Ground state of 3 logarithmic charges on the interval (−2, 3) beside 3 fixed charges

3 classical unit charges move on the interval (−2, 3), with the pair energy −ln|x − x′|. Each also has the energy U(x) = −(1/2) ln|x + 2| − ln|x| − (1/2) ln|x − 3|, from a charge 1/2 fixed at −2, a charge 1 fixed at 0 and a charge 1/2 fixed at 3. Find the lowest energy E₀, and how many charges lie on each side of 0.

Bounds, including the cost of any other n, are rounded outwards (lower ones down, upper ones up). Gaps come from the printed bounds.

With the order fixed, and the number n of charges left of 0, every term is convex, so the energy lies above its tangent plane and a stationary point is that sector's minimum. Following Stieltjes, let y = Π(x − x_i). The force on x_i from the other mobile charges is y″/(2y′), and must equal U′ = −(1/2)/(x + 2) − 1/x − (1/2)/(x − 3). So (x³ − x² − 6x)y″ + (4x² − 3x − 12)y′ vanishes at all 3 zeros of y, and is a multiple of y. The leading power fixes the factor as 18x + λ, with λ still free.

Moving 18xy to the left leaves a tridiagonal eigenvalue problem for λ:
1 ↦ −18x
x ↦ −14x² − 3x − 12
x² ↦ −8x³ − 8x² − 36x
x³ ↦ −15x³ − 72x²
The leading minors of λ minus this matrix, by the three-term recursion, are
λ
λ² + 3λ − 216
λ³ + 11λ² − 696λ − 1728
λ⁴ + 26λ³ − 1107λ² − 13896λ + 98496

The last has 4 real roots. Each gives a y with a different n, as isolating its zeros in interval arithmetic shows, so every sector is covered. Σx and E use the unrounded zeros.
λ | Σx | zeros | n | E, at least
−42.991 | −3.499 | −1.833, −1.214, −0.452 | 3 | −0.9068
−15.859 | −0.107 | −1.755, −0.87, 2.518 | 2 | −5.1003
5.23 | 2.529 | −1.612, 1.465, 2.675 | 1 | −5.949171
27.62 | 5.328 | 0.714, 1.855, 2.758 | 0 | −3.7659
Each sector attains its E, so −5.949171 ≤ E₀ ≤ −5.949170, with n = 1. Any other n costs at least 0.84 more. For n = 1, y ≈ x³ − 2.529x² − 2.753x + 6.316.

Cluster bounds, for comparison. Averaging over all subsets of m charges, E is 6/(m(m − 1)) times the mean energy of a subset in the weaker field tU, with t = (m − 1)/2. The same equation gives a subset's minimum. The last column is the gap per pair, relative to the unit coupling.
m | t | best positions | minimum | factor | lower bound | gap
2 | 1/2 | −1.592, 2.5 | −2.45936 | 3 | −7.379 | 48%